Temple and Schur bounds for Cu₂Ni₂ as a triangle with a dangling site

Sites 1, 2 are Cu²⁺ (s = 1/2); sites 3, 4 are Ni²⁺ (s = 1). H = Σ J Sᵢ·Sⱼ over 4 bonds (model values, cm⁻¹):
J = 24 on 1–3
J = 20 on 1–2, 2–3
J = 8 on 3–4
Bound E(S), the lowest energy of total spin S, and find the ground state's spin.

Bounds are rounded outwards (lower ones down, upper ones up), and the squared elements w and the terms of Schur's sum are rounded up. Errors and differences come from the printed numbers.

With S(…) summing spins, H is H₀ = 24 S₁·S₃ + 20 S(1,3)·S₂ plus V = 8 S₃·S₄. If S(1,3) and S(1,2,3) have spins a and b, H₀ has Kambe's levels ε = 2 a(a+1) + 10 b(b+1) − 40.5. Also 8 S₃·S₄ ≥ −8×1×(1 + 1) = −16.

By Weyl, a sector's nth level is at least its nth ε − 16; ρ is this bound for n = 2. Its first Kambe state has ⟨H⟩ = η ≥ E, where each bond of V adds J × projection factors × the dot product of the groups it joins. V's squared elements w to other states follow from 6j symbols, and only nonzero ones are listed. Temple gives E ≥ η − Σw/(ρ − η) if η < ρ. The Schur complement gives E ≥ L if L < ρ and Σ w/(ε − 16 − L) ≤ η − L.

S = 1, 4 multiplets: (a, b) = (1/2, 0) at ε = −39, (1/2, 1) at −19, (3/2, 1) at −13, (3/2, 2) at 27.
  η = −39 + 0 = −39, and ρ = −35.
  To (1/2, 1) at −19: w = 8²×8/9 < 56.889
  To (3/2, 1) at −13: w = 8²×4/9 < 28.445
  Temple: E ≥ −39 − 85.334/4 ≥ −60.34, worse than Weyl's −55.
  Schur: L = −45.91 works, as 56.889/10.91 + 28.445/16.91 ≤ 5.2144 + 1.6822 = 6.8966 ≤ 6.91.

S = 0, 2 multiplets: (a, b) = (1/2, 1) at ε = −19, (3/2, 1) at −13.
  η = −19 + 8×(2/3)×(−2) = −89/3, between −29.6667 and −29.6666, and ρ = −29.
  To (3/2, 1) at −13: w = 8²×2/9 < 14.223
  Temple: E ≥ −29.6667 − 14.223/0.6666 ≥ −51.01, worse than Weyl's −35.
  Schur: L = −33.12 works, as 14.223/4.12 ≤ 3.4522 ≤ 3.4533.

S = 2, 3 multiplets: (a, b) = (1/2, 1) at ε = −19, (3/2, 1) at −13, (3/2, 2) at 27.
  η = −19 + 8×(2/3) = −41/3, between −13.667 and −13.666, and ρ = −29.
  To (3/2, 1) at −13: w = 8²×1/18 < 3.556
  To (3/2, 2) at 27: w = 8²×1/2 = 32
  Temple fails, as η ≥ ρ.
  Schur: L = −29.25 works, as 3.556/0.25 + 32/40.25 ≤ 14.224 + 0.796 = 15.02 ≤ 15.583.

Diagonalization certifies −43.0306 ≤ E(1) ≤ −43.0305. Errors from that upper end, relative to η − E ≈ −39 + 43.0305 = 4.0305, with Schur and Ritz keeping the lowest Kambe states exactly:
  Weyl: ≥ −55 (297%)
  Temple: ≥ −60.34 (429%)
  1 state: ≥ −45.91 (71%), ≤ −39 (100%)
  2 states: ≥ −43.49 (11%), ≤ −42.18 (21%)
  3 states: ≥ −43.0360 (0.14%), ≤ −42.958 (1.8%)
Second-order perturbation theory, −39 − 56.889/20 − 28.445/26 ≈ −42.938, is too high by 2.3% of η − E.

For other spins Weyl gives E(3) ≥ 11 from (3/2, 2). So S = 1 is lowest, by between −33.12 + 43.0305 = 9.9105 and −29.6666 + 43.0306 = 13.364 cm⁻¹.